# Finding the square that refutes an approximate density matrix: one N–Cl σ bond and one unpaired electron of NCl⁺ at 2.25 Å

NCl⁺, with its nuclei 2.25 Å apart along z. We keep 3 electrons in 3 localized ROHF/cc-pVDZ orbitals of the doublet, and freeze the other 20. Filled in the mean field: 1 = σ(N–Cl). Half filled: 2 = p(N). Empty: 3 = σ*(N–Cl).

H = Σ h_pq E_pq + ½ Σ (pq|rs) (E_pq E_rs − δ_qr E_ps), where E_pq = a†_p↑ a_q↑ + a†_p↓ a_q↓. It is defined by these rounded integrals, in units of 10 millihartree, with h_pq = h_qp and (pq|rs) = (qp|rs) = (rs|pq). Any others are zero.
h11 = −200, h22 = −203, h33 = −145, h13 = −29
(11|11) = 56, (11|22) = 55, (11|33) = 43, (22|22) = 75, (22|33) = 38, (33|33) = 46
(12|12) = 3, (13|13) = 15, (23|23) = 1
(11|13) = 11, (22|13) = 19, (33|13) = −2
(12|23) = 2

Proved bounds are rounded outwards. Means, estimates and other approximate numbers below are rounded one at a time, so a list of them can miss its exact total in the last digit, and one that shows as zero may just be small.

Several common approximations to the lowest energy E of 3 electrons aren't the energy of any state, so they can fall below E. When one does, its one- and two-electron density matrices must give a negative mean to some operator that is really nonnegative. The aim is to find a simple one, a square |A|² = A†A, since the same squares are what a rigorous lower bound would need.

## A trial state

H is small enough to diagonalize numerically, so we use the ground state and its energy to choose a short trial state, allowing up to six configurations and 20 determinants in all. For an upper bound, mix these configurations, where |2↑0⟩ means a†_1↑ a†_1↓ a†_2↑ acting on the vacuum, and so on:
φ1 = |2↑0⟩
φ2 = |0↑2⟩
φ3 = |↑↑↓⟩ − |↑↓↑⟩
The determinant |2↑0⟩ has the energy −2·200 − 203 + 56 + 2·55 − 3 = −440. By the Slater–Condon rules, the lower triangle of ⟨φi|H + 440|φj⟩ is
φ1: 0
φ2: 15, 68
φ3: −3, 16, 40
Take ψ = 20 φ1 − 5 φ2 + 3 φ3. Then ⟨ψ|H + 440|ψ⟩ = −1780 and ⟨ψ|ψ⟩ = 443, so E ≤ −440 − 1780/443 ≤ −444.01.

## Three approximations

For each excited configuration φk, let v be its matrix element with φ1, d its diagonal element in the matrix above, and s = ⟨φk|φk⟩. Second-order (Epstein–Nesbet) perturbation theory gives it the amplitude −v/d and lowers the energy by v²/d. Treating the excitations as independent solves each 2 × 2 problem with φ1 exactly, which lowers the energy by √((d/2s)² + v²/s) − d/2s. The coupled electron pair approximation CEPA(0) keeps the couplings between the excitations, and solves Σ_l K_kl t_l = −v_k, with K the excited configurations' block of the matrix above. Each excitation then lowers the energy by −v t. We confine all three methods to these configurations, which we picked from the single and double excitations of φ1 in the ground state.

| configuration | v | d | s | second order | independent | CEPA(0) t | −v t |
| --- | --- | --- | --- | --- | --- | --- | --- |
| φ2 | 15 | 68 | 1 | 3.3088 | 3.1618 | −0.262987 | 3.9448 |
| φ3 | −3 | 40 | 2 | 0.2250 | 0.2225 | 0.1802 | 0.5406 |

The energies are about −443.53 from second-order perturbation theory, −443.38 from independent excitations and −444.49 from CEPA(0). Diagonalizing gives E ≈ −444.03 (computed, not proved), so one of them is too low. Consider CEPA(0).

## Its density matrices

The linear equations make ⟨u|H − E₁|u⟩ stationary, for u = φ1 + Σ t φ and E₁ the energy of φ1, and its value is then Σ v t. So the method's energy is Σ w ⟨u|H|u⟩ for these unnormalized vectors u and weights w, with the amplitudes rounded:
u1 = φ1 − 0.263 φ2 + 0.18 φ3, with w = 1
u2 = φ1, with w = −0.133969
The last weight makes Σ w ⟨u|u⟩ = 1. With these rounded amplitudes, taking the means of all one- and two-electron operators by the same rule gives the energy −444.49 and the occupations (1.797, 1.000, 0.203), after rounding. Only φ1 has a negative weight. So a square can be negative only if it is smaller on u1 than on φ1, for their lengths.

## The search

Let P_pp = a_p↓ a_p↑ and P_pq = a_q↓ a_p↑ + a_p↓ a_q↑ remove singlet pairs, let R_pq = (√2 a_q↑ a_p↑, a_q↓ a_p↑ + a_q↑ a_p↓, √2 a_q↓ a_p↓) remove a triplet pair, and let S_pq = ½ a_p† σ a_q, with σ the Pauli matrices. Write P12 for P_pq with p = 1 and q = 2, and so on, and sum a vector's square over its components. Squares of the P and R make up the D condition, those of their adjoints the Q condition, and those of the E and S the G condition. In each of the six types P, R, P†, R†, E and S, start from an operator A that annihilates φ1, and an operator B that takes φ1, or another configuration, to the same place as A takes an excited configuration. The mean of |A + cB|² is least at c = −⟨A†B⟩/⟨B†B⟩, where it is ⟨A†A⟩ − ⟨A†B⟩²/⟨B†B⟩. To find such pairs, compute these means for every A that annihilates φ1 and every B of its type that doesn't, apart from the E_pp and S_pp.

Of the 14 pairs with |⟨A†B⟩| > 0.02 and ⟨B†B⟩ > 0.1, the table has the eight with the largest ⟨A†B⟩²/⟨B†B⟩, taking at most two of each type.

| A | B | ⟨A†A⟩ | ⟨A†B⟩ | ⟨B†B⟩ | least mean |
| --- | --- | --- | --- | --- | --- |
| P23 | P12 | 0.1988 | −0.4073 | 0.8984 | 0.0141 |
| P33 | P11 | 0.0692 | −0.2630 | 0.8660 | −0.0107 |
| P11† | P33† | 0.0692 | −0.2630 | 0.8660 | −0.0107 |
| P12† | P23† | 0.1016 | −0.2747 | 0.9956 | 0.0258 |
| R12† | R23† | 0.3047 | −0.5400 | 2.5981 | 0.1925 |
| E13 | E31 | 0.1707 | −0.5260 | 1.7645 | 0.0139 |
| E23 | E21 | 0.1988 | −0.4073 | 0.8984 | 0.0141 |
| S13 | S31 | 0.12805 | 0.39450 | 1.32335 | 0.0104 |

An operator can take part in several excitations, and then it needs a partner for each. So in each type, take up to ten operators from the leading pairs, and try every set of two to four of them that has an A and a B and is connected by means above 0.02 in size. The best set is the one whose matrix of means ⟨X†Y⟩ has the lowest eigenvalue, after a penalty for each extra operator. Of the 16 sets tried, here is the best in each type, unless it has only two operators, with the lower triangle of its matrix of means.

For removing a singlet pair:
P33: 0.0692
P13: 0.0473, 0.0324
P11: −0.2630, −0.1800, 0.8660
Before rounding, its lowest eigenvalue is about −0.0139.

For adding a singlet pair:
P11†: 0.0692
P13†: −0.0473, 0.0324
P33†: −0.2630, 0.1800, 0.8660
Before rounding, its lowest eigenvalue is about −0.0139.

## A negative square

Among the best sets of each type, the most negative eigenvalue is about −0.0139, and comes from removing a singlet pair. Rounding its eigenvector gives the square
|P33 + 0.68 P13 + 0.44 P11|²
Its matrix elements ⟨u|·|u⟩ in u1 and u2 are about 0.00298 and 0.19360. With their weights these add up to about −0.02296, and exact arithmetic confirms that the sum is negative. In ψ, which is a real state, the same square has the mean 0.00699.

## Result

So it is proved that no state, pure or mixed, has these density matrices: they break the D condition. The lowest eigenvalues of the whole D, Q and G matrices, in these operators, are about −0.0139, −0.0139 and −0.0240. Imposing all three conditions and minimizing gives a lower bound of about −444.25 (computed, not proved), which rules out the approximate energy too, by 0.24.

# The same method for 5 electrons in 6 orbitals of Cu(CN)₂

Cu(CN)₂, linear at the metal. It lies along z. Bond lengths in Å: Cu–C2 1.83; C4–N5 1.17. We keep 5 electrons in 6 localized ROHF/def2-SVP orbitals of the doublet, and freeze the other 50. Filled in the mean field: 1 = σ(Cu–C2), 2 = πx(C4–N5). Half filled: 3 = dz²(Cu). Empty: 4 = πx*(C4–N5), 5 = outer σ(Cu–C2), 6 = outer hybrid(Cu) − px(N5). Outer orbitals lie beyond the valence shells. Only the repulsion integrals that round to at least 10 millihartree in size are kept, and the mean field of the others is included in h.

H = Σ h_pq E_pq + ½ Σ (pq|rs) (E_pq E_rs − δ_qr E_ps), where E_pq = a†_p↑ a_q↑ + a†_p↓ a_q↓. It is defined by these rounded integrals, in millihartree, with h_pq = h_qp and (pq|rs) = (qp|rs) = (rs|pq). Any others are zero.
h11 = −2002, h22 = −1502, h33 = −2066, h44 = −1148, h55 = −713, h66 = −617, h13 = −132, h15 = 89, h24 = −59, h26 = −94, h35 = 8, h46 = −115
(11|11) = 621, (11|22) = 144, (11|33) = 397, (11|44) = 151, (11|55) = 342, (11|66) = 189, (22|22) = 513, (22|33) = 218, (22|44) = 519, (22|55) = 152, (22|66) = 357, (33|33) = 990, (33|44) = 236, (33|55) = 324, (33|66) = 294, (44|44) = 555, (44|55) = 157, (44|66) = 366, (55|55) = 263, (55|66) = 183, (66|66) = 318
(13|13) = 21, (15|15) = 29, (24|24) = 152, (26|26) = 37, (46|46) = 50
(11|24) = 23, (11|26) = 13, (11|35) = −11, (11|46) = 13, (22|13) = 12, (22|15) = −10, (22|24) = −38, (22|26) = 38, (22|46) = −64, (33|13) = 109, (33|15) = −69, (33|24) = 51, (33|26) = 29, (33|35) = −20, (33|46) = 31, (44|13) = 14, (44|15) = −11, (44|24) = −30, (44|26) = 57, (44|46) = −64, (55|24) = 20, (55|26) = 10, (55|46) = 10, (66|13) = 16, (66|15) = −17, (66|24) = −32, (66|26) = 30, (66|46) = −32
(13|15) = −14, (24|26) = −25, (24|46) = 64, (26|46) = −25

Several common approximations to the lowest energy E of 5 electrons aren't the energy of any state, so they can fall below E.

## A trial state

H is small enough to diagonalize numerically, so we use the ground state and its energy to choose a short trial state, allowing up to six configurations and 20 determinants in all. For an upper bound, mix these configurations, where |22↑000⟩ means a†_1↑ a†_1↓ a†_2↑ a†_2↓ a†_3↑ acting on the vacuum, and so on:
φ1 = |22↑000⟩
φ2 = |20↑200⟩
φ3 = |20↑002⟩
φ4 = |02↑020⟩
The determinant |22↑000⟩ has the energy −2·2002 − 2·1502 − 2066 + 621 + 513 + 4·144 + 2·397 + 2·218 − 21 = −6155. By the Slater–Condon rules, the lower triangle of ⟨φi|H + 6155|φj⟩ is
φ1: 0
φ2: 152, 814
φ3: 37, 50, 1907
φ4: 29, 0, 0, 2127
Take ψ = 100 φ1 − 18 φ2 − φ3 − φ4. Then ⟨ψ|H + 6155|ψ⟩ = −290830 and ⟨ψ|ψ⟩ = 10326, so E ≤ −6155 − 290830/10326 ≤ −6183.1.

## Three approximations

| configuration | v | d | s | second order | independent | CEPA(0) t | −v t |
| --- | --- | --- | --- | --- | --- | --- | --- |
| φ2 | 152 | 814 | 1 | 28.38 | 27.46 | −0.18584 | 28.25 |
| φ3 | 37 | 1907 | 1 | 0.72 | 0.72 | −0.0145 | 0.54 |
| φ4 | 29 | 2127 | 1 | 0.40 | 0.40 | −0.01363 | 0.40 |

The energies are about −6184.5 from second-order perturbation theory, −6183.6 from independent excitations and −6184.2 from CEPA(0). Diagonalizing gives E ≈ −6183.7 (computed, not proved), so two of them are too low. Consider CEPA(0).

## Its density matrices

The linear equations make ⟨u|H − E₁|u⟩ stationary, for u = φ1 + Σ t φ and E₁ the energy of φ1, and its value is then Σ v t. So the method's energy is Σ w ⟨u|H|u⟩ for these unnormalized vectors u and weights w, with the amplitudes rounded:
u1 = φ1 − 0.186 φ2 − 0.015 φ3 − 0.014 φ4, with w = 1
u2 = φ1, with w = −0.035017
With these rounded amplitudes, taking the means of all one- and two-electron operators by the same rule gives the energy −6184.2 and the occupations (2.000, 1.930, 1.000, 0.069, 0.000, 0.000), after rounding. Only φ1 has a negative weight. So a square can be negative only if it is smaller on u1 than on φ1, for their lengths.

## The search

Of the eight pairs with |⟨A†B⟩| > 0.02 and ⟨B†B⟩ > 0.1, the table has the six with the largest ⟨A†B⟩²/⟨B†B⟩, taking at most two of each type.

| A | B | ⟨A†A⟩ | ⟨A†B⟩ | ⟨B†B⟩ | least mean |
| --- | --- | --- | --- | --- | --- |
| P44 | P22 | 0.0346 | −0.1860 | 0.9652 | −0.0012 |
| P22† | P44† | 0.0348 | −0.1860 | 0.9654 | −0.0010 |
| E24 | E42 | 0.0692 | −0.3720 | 1.9304 | −0.0025 |
| E26 | E62 | 0.00045 | −0.03000 | 1.93036 | 0.0000 |
| S24 | S42 | 0.0519 | 0.2790 | 1.4478 | −0.0019 |
| S26 | S62 | 0.0003 | 0.0225 | 1.4478 | 0.0000 |

Of the eight sets tried, the best in each type has only two operators.

## A negative square

Among the best sets of each type, the most negative eigenvalue is about −0.0024, and comes from moving an electron. Rounding its eigenvector gives the square
|E24 + 0.19 E42|²
Its matrix elements ⟨u|·|u⟩ in u1 and u2 are about 0.00005 and 0.07220. With their weights these add up to about −0.00248, and exact arithmetic confirms that the sum is negative. In ψ, which is a real state, the same square has the mean 0.00020.

## Result

So it is proved that no state, pure or mixed, has these density matrices: they break the G condition. The lowest eigenvalues of the whole D, Q and G matrices, in these operators, are about −0.0012, −0.0012 and −0.0024. Imposing all three conditions and minimizing gives a lower bound of about −6183.7 (computed, not proved), which rules out the approximate energy too, by 0.5.

# The same method for 7 electrons in 5 orbitals of Ni(OH)₂⁻

Ni(OH)₂⁻, bent to 120°. We keep 7 electrons in 5 localized ROHF/def2-SVP orbitals of the doublet, and freeze the other 40. Filled in the mean field: 1 = dxz(Ni), 2 = dxy(Ni), 3 = sd(Ni). Half filled: 4 = dyz(Ni). Empty: 5 = s(Ni).

H = Σ h_pq E_pq + ½ Σ (pq|rs) (E_pq E_rs − δ_qr E_ps), where E_pq = a†_p↑ a_q↑ + a†_p↓ a_q↓. It is defined by these rounded integrals, in units of 5 millihartree, with h_pq = h_qp and (pq|rs) = (qp|rs) = (rs|pq). Any others are zero.
h11 = −1096, h22 = −1075, h33 = −940, h44 = −1064, h55 = −539, h14 = −2, h25 = 4, h35 = 258
(11|11) = 198, (11|22) = 182, (11|33) = 161, (11|44) = 182, (11|55) = 97, (22|22) = 196, (22|33) = 156, (22|44) = 181, (22|55) = 95, (33|33) = 145, (33|44) = 154, (33|55) = 88, (44|44) = 195, (44|55) = 95, (55|55) = 69
(12|12) = 8, (13|13) = 3, (14|14) = 8, (15|15) = 2, (23|23) = 6, (24|24) = 7, (25|25) = 3, (34|34) = 6, (35|35) = 18, (45|45) = 3
(11|25) = −1, (11|35) = −47, (22|25) = −1, (22|35) = −43, (33|25) = −1, (33|35) = −38, (44|25) = −1, (44|35) = −44, (55|35) = −16
(12|34) = −3, (12|45) = 2, (13|15) = −1, (14|23) = 3, (14|25) = −2, (23|25) = −2, (34|45) = −2

Several common approximations to the lowest energy E of 7 electrons aren't the energy of any state, so they can fall below E.

## A trial state

H is small enough to diagonalize numerically, so we use the ground state and its energy to choose a short trial state, allowing up to six configurations and 20 determinants in all. For an upper bound, mix these configurations, where |222↑0⟩ means a†_1↑ a†_1↓ a†_2↑ a†_2↓ a†_3↑ a†_3↓ a†_4↑ acting on the vacuum, and so on:
φ1 = |222↑0⟩
φ2 = |220↑2⟩
φ3 = 2|22↑↑↓⟩ − |22↑↓↑⟩ − |22↓↑↑⟩
φ4 = |↑2220⟩
φ5 = |2↑2↑↓⟩ − |2↓2↑↑⟩
φ6 = |↑↑22↓⟩ − |↑↓22↑⟩
The determinant |222↑0⟩ has the energy −2·1096 − 2·1075 − 2·940 − 1064 + 198 + 196 + 145 + 4·182 + 4·161 + 2·182 + 4·156 + 2·181 + 2·154 − 2·8 − 2·3 − 8 − 2·6 − 7 − 6 = −3772. By the Slater–Condon rules, the lower triangle of ⟨φi|H + 3772|φj⟩ is
φ1: 0
φ2: 18, 119
φ3: 3, −69, 297
φ4: 2, 0, 0, 11
φ5: 4, 0, 0, −6, 84
φ6: 4, 0, −9, −4, −4, 102
Take ψ = 100 φ1 − 17 φ2 − 5 φ3 − 17 φ4 − 6 φ5 − 5 φ6. Then ⟨ψ|H + 3772|ψ⟩ = −43555 and ⟨ψ|ψ⟩ = 10850, so E ≤ −3772 − 43555/10850 ≤ −3776.01.

## Three approximations

| configuration | v | d | s | second order | independent | CEPA(0) t | −v t |
| --- | --- | --- | --- | --- | --- | --- | --- |
| φ2 | 18 | 119 | 1 | 2.72 | 2.66 | −0.183 | 3.29 |
| φ3 | 3 | 297 | 6 | 0.03 | 0.03 | −0.054 | 0.16 |
| φ4 | 2 | 11 | 1 | 0.36 | 0.35 | −0.239 | 0.48 |
| φ5 | 4 | 84 | 2 | 0.19 | 0.19 | −0.067 | 0.27 |
| φ6 | 4 | 102 | 2 | 0.16 | 0.16 | −0.056 | 0.22 |

The energies are about −3775.46 from second-order perturbation theory, −3775.39 from independent excitations and −3776.42 from CEPA(0). Diagonalizing gives E ≈ −3776.33 (computed, not proved), so one of them is too low. Consider CEPA(0).

## Its density matrices

The linear equations make ⟨u|H − E₁|u⟩ stationary, for u = φ1 + Σ t φ and E₁ the energy of φ1, and its value is then Σ v t. So the method's energy is Σ w ⟨u|H|u⟩ for these unnormalized vectors u and weights w, with the amplitudes rounded:
u1 = φ1 − 0.183 φ2 − 0.054 φ3 − 0.239 φ4 − 0.067 φ5 − 0.056 φ6, with w = 1
u2 = φ1, with w = −0.123356
With these rounded amplitudes, taking the means of all one- and two-electron operators by the same rule gives the energy −3776.42 and the occupations (1.937, 1.985, 1.916, 1.063, 0.100), after rounding. Only φ1 has a negative weight. So a square can be negative only if it is smaller on u1 than on φ1, for their lengths.

## The search

Of the 62 pairs with |⟨A†B⟩| > 0.02 and ⟨B†B⟩ > 0.1, the table has the eight with the largest ⟨A†B⟩²/⟨B†B⟩, taking at most two of each type.

| A | B | ⟨A†A⟩ | ⟨A†B⟩ | ⟨B†B⟩ | least mean |
| --- | --- | --- | --- | --- | --- |
| P44 | P14 | 0.0634 | 0.2465 | 1.0000 | 0.0026 |
| R35 | R23 | 0.0545 | −0.4823 | 5.7008 | 0.0137 |
| P15† | P45† | 0.0603 | −0.2428 | 0.9074 | −0.0047 |
| R15† | R45† | 0.1808 | −0.7283 | 2.6521 | −0.0192 |
| E13 | E43 | 0.0634 | −0.2465 | 0.8856 | −0.0052 |
| E35 | E53 | 0.093222 | −0.366000 | 1.909024 | 0.0231 |
| S13 | S43 | 0.047545 | −0.184878 | 0.672965 | −0.0032 |
| S35 | S53 | 0.0524 | 0.2745 | 1.4143 | −0.0009 |

Of the 130 sets tried, here is the best in each type, unless it has only two operators, with the lower triangle of its matrix of means.

For adding a singlet pair:
P33†: 0.0335
P25†: 0.0245, 0.0305
P35†: 0.0296, 0.0217, 0.0262
P55†: −0.1830, −0.1608, −0.1620, 0.9338
Before rounding, its lowest eigenvalue is about −0.0097.

For moving an electron with a spin matrix:
S23: 0.0114
S35: −0.0184, 0.0524
S53: −0.1206, 0.2745, 1.4143
Before rounding, its lowest eigenvalue is about −0.0048.

## A negative square

Among the best sets of each type, the most negative eigenvalue is about −0.0179, and comes from adding a triplet pair. Rounding its eigenvector gives the square
|R15† + 0.27 R45†|²
Its matrix elements ⟨u|·|u⟩ in u1 and u2 are about 0.00783 and 0.21870. With their weights these add up to about −0.01915, and exact arithmetic confirms that the sum is negative. In ψ, which is a real state, the same square has the mean 0.03131.

## Result

So it is proved that no state, pure or mixed, has these density matrices: they break the Q condition. The lowest eigenvalues of the whole D, Q and G matrices, in these operators, are about −0.0032, −0.0217 and −0.0162. Imposing all three conditions and minimizing gives a lower bound of about −3776.63 (computed, not proved), which is 0.21 below the approximate energy. So these squares rule out the method's density matrices, but this bound doesn't rule out its energy.

# The same method for two lone pairs of the molecule [OH][MgH]

The molecule H₂MgO (SMILES [OH][MgH]). It lies along z. We keep 4 electrons in 6 localized RHF/6-31G* orbitals, and freeze the other 18. Filled in the mean field: 1 = px(O), 2 = py(O). Empty: 3 = outer πx(O–Mg), 4 = outer πy(O–Mg), 5 = outer dxy(O), 6 = outer dx²−y²(O). Outer orbitals lie beyond the valence shells.

H = Σ h_pq E_pq + ½ Σ (pq|rs) (E_pq E_rs − δ_qr E_ps), where E_pq = a†_p↑ a_q↑ + a†_p↓ a_q↓. It is defined by these rounded integrals, in units of 5 millihartree, with h_pq = h_qp and (pq|rs) = (qp|rs) = (rs|pq). Any others are zero.
h11 = −475, h22 = −475, h33 = −198, h44 = −198, h55 = −55, h66 = −55, h13 = 95, h24 = 95
(11|11) = 140, (11|22) = 127, (11|33) = 122, (11|44) = 112, (11|55) = 128, (11|66) = 128, (22|22) = 140, (22|33) = 112, (22|44) = 122, (22|55) = 128, (22|66) = 128, (33|33) = 112, (33|44) = 102, (33|55) = 108, (33|66) = 108, (44|44) = 112, (44|55) = 108, (44|66) = 108, (55|55) = 135, (55|66) = 127, (66|66) = 135
(12|12) = 7, (13|13) = 29, (14|14) = 3, (15|15) = 18, (16|16) = 18, (23|23) = 3, (24|24) = 29, (25|25) = 18, (26|26) = 18, (34|34) = 5, (35|35) = 3, (36|36) = 3, (45|45) = 3, (46|46) = 3, (56|56) = 4
(11|13) = −35, (11|24) = −31, (22|13) = −31, (22|24) = −35, (33|13) = −30, (33|24) = −28, (44|13) = −28, (44|24) = −30, (55|13) = −22, (55|24) = −22, (66|13) = −22, (66|24) = −22
(12|14) = −2, (12|23) = −2, (12|34) = 5, (13|24) = 22, (14|23) = 3, (14|34) = −1, (15|26) = −11, (16|25) = 11, (23|34) = −1, (35|46) = −1, (36|45) = 1

Several common approximations to the lowest energy E of 4 electrons aren't the energy of any state, so they can fall below E.

## A trial state

H is small enough to diagonalize numerically, so we use the ground state and its energy to choose a short trial state, allowing up to six configurations and 20 determinants in all. For an upper bound, mix these configurations, where |↑↑↓↓00⟩ means a†_1↑ a†_2↑ a†_3↓ a†_4↓ acting on the vacuum, and so on:
φ1 = |220000⟩
φ2 = |200200⟩ + |022000⟩
φ3 = |↑↑↓↓00⟩ − |↑↓↓↑00⟩ − |↓↑↑↓00⟩ + |↓↓↑↑00⟩
φ4 = 2|↑↑00↓↓⟩ − |↑↓00↑↓⟩ − |↑↓00↓↑⟩ − |↓↑00↑↓⟩ − |↓↑00↓↑⟩ + 2|↓↓00↑↑⟩
φ5 = |200020⟩ + |200002⟩ + |020020⟩ + |020002⟩
φ6 = |202000⟩ + |020200⟩
The determinant |220000⟩ has the energy −2·475 − 2·475 + 140 + 140 + 4·127 − 2·7 = −1126. By the Slater–Condon rules, the lower triangle of ⟨φi|H + 1126|φj⟩ is
φ1: 0
φ2: 58, 948
φ3: −82, −156, 2104
φ4: 132, 0, −12, 10284
φ5: 72, 12, 0, 264, 3312
φ6: 6, 24, 32, 0, 12, 924
Take ψ = 500 φ1 − 27 φ2 + 17 φ3 − 6 φ4 − 10 φ5 − 3 φ6. Then ⟨ψ|H + 1126|ψ⟩ = −2295952 and ⟨ψ|ψ⟩ = 253464, so E ≤ −1126 − 2295952/253464 ≤ −1135.05.

## Three approximations

| configuration | v | d | s | second order | independent | CEPA(0) t | −v t |
| --- | --- | --- | --- | --- | --- | --- | --- |
| φ2 | 58 | 948 | 2 | 3.549 | 3.522 | −0.05502 | 3.191 |
| φ3 | −82 | 2104 | 4 | 3.196 | 3.177 | 0.03492 | 2.863 |
| φ4 | 132 | 10284 | 12 | 1.694 | 1.691 | −0.012267 | 1.619 |
| φ5 | 72 | 3312 | 4 | 1.565 | 1.562 | −0.02054 | 1.479 |
| φ6 | 6 | 924 | 2 | 0.039 | 0.039 | −0.006 | 0.036 |

The energies are about −1136.04 from second-order perturbation theory, −1135.99 from independent excitations and −1135.19 from CEPA(0). Diagonalizing gives E ≈ −1135.20 (computed, not proved), so two of them are too low. Consider independent excitations.

## Its density matrices

For u = φ1 + t φk, and E₁ the energy of φ1, ⟨u|H − E₁|u⟩ is 2tv + t²d. Dividing by ⟨u|u⟩ and minimizing solves the 2 × 2 problem. So the method's energy is Σ w ⟨u|H|u⟩ for these unnormalized vectors u and weights w, with the amplitudes rounded:
u1 = φ1 − 0.061 φ2, with w = 1/1.007442
u2 = φ1 + 0.039 φ3, with w = 1/1.006084
u3 = φ1 − 0.013 φ4, with w = 1/1.002028
u4 = φ1 − 0.022 φ5, with w = 1/1.001936
u5 = φ1 − 0.006 φ6, with w = 1/1.000072
u6 = φ1, with w = −4
With these rounded amplitudes, taking the means of all one- and two-electron operators by the same rule gives the energy −1135.99 and the occupations (1.983, 1.983, 0.014, 0.014, 0.004, 0.004), after rounding. Only φ1 has a negative weight. So a square can be negative only if it is smaller on the other vectors, taken together, than on φ1, for their lengths.

## The search

Of the 40 pairs with |⟨A†B⟩| > 0.02 and ⟨B†B⟩ > 0.1, the table has the eight with the largest ⟨A†B⟩²/⟨B†B⟩, taking at most two of each type.

| A | B | ⟨A†A⟩ | ⟨A†B⟩ | ⟨B†B⟩ | least mean |
| --- | --- | --- | --- | --- | --- |
| R34 | R12 | 0.0091 | −0.2326 | 5.9083 | −0.0001 |
| R56 | R12 | 0.0040 | 0.1557 | 5.9083 | −0.0001 |
| R12† | R34† | 0.0131 | −0.2326 | 5.9280 | 0.0040 |
| R12† | R56† | 0.01312 | 0.15568 | 5.98031 | 0.0091 |
| E13 | E42 | 0.0195 | −0.1551 | 1.9885 | 0.0074 |
| E24 | E31 | 0.0195 | −0.1551 | 1.9885 | 0.0074 |
| S13 | S31 | 0.00554 | 0.09082 | 1.48231 | 0.0000 |
| S24 | S42 | 0.00554 | 0.09082 | 1.48231 | 0.0000 |

Of the 74 sets tried, here is the best in each type, unless it has only two operators, with the lower triangle of its matrix of means.

For removing a singlet pair:
P33: 0.0037
P55: 0.0000, 0.0010
P11: −0.0605, −0.0220, 0.9872
P22: −0.0060, −0.0220, 0.0010, 0.9872
Before rounding, its lowest eigenvalue is about −0.0015.

For removing a triplet pair:
R34: 0.0091
R56: 0.0000, 0.0040
R12: −0.2326, 0.1557, 5.9083
Before rounding, its lowest eigenvalue is about −0.0062.

For adding a triplet pair:
R12†: 0.0131
R34†: −0.2326, 5.9280
R56†: 0.1557, 0.0000, 5.9803
Before rounding, its lowest eigenvalue is about −0.0001.

For moving an electron:
E13: 0.0195
E24: 0.0000, 0.0195
E31: −0.1211, −0.1551, 1.9885
E42: −0.1551, −0.1211, 0.0000, 1.9885
Before rounding, its lowest eigenvalue is about −0.0185.

## A negative square

Among the best sets of each type, the most negative eigenvalue is about −0.0185, and comes from moving an electron. Rounding its eigenvector gives the square
|E13 + E24 + 0.14 E31 + 0.14 E42|²
Its matrix elements ⟨u|·|u⟩ in u1, u2, u3, u4, u5 and u6 are about 0.02526, 0.01585, 0.07848, 0.07848, 0.07840 and 0.07840. With their weights these add up to about −0.03773, and exact arithmetic confirms that the sum is negative. In ψ, which is a real state, the same square has the mean 0.00256.

## Result

So it is proved that no state, pure or mixed, has these density matrices: they break the G condition. The lowest eigenvalues of the whole D, Q and G matrices, in these operators, are about −0.0062, −0.0007 and −0.0185. Imposing all three conditions and minimizing gives a lower bound of about −1135.40 (computed, not proved), which rules out the approximate energy too, by 0.59.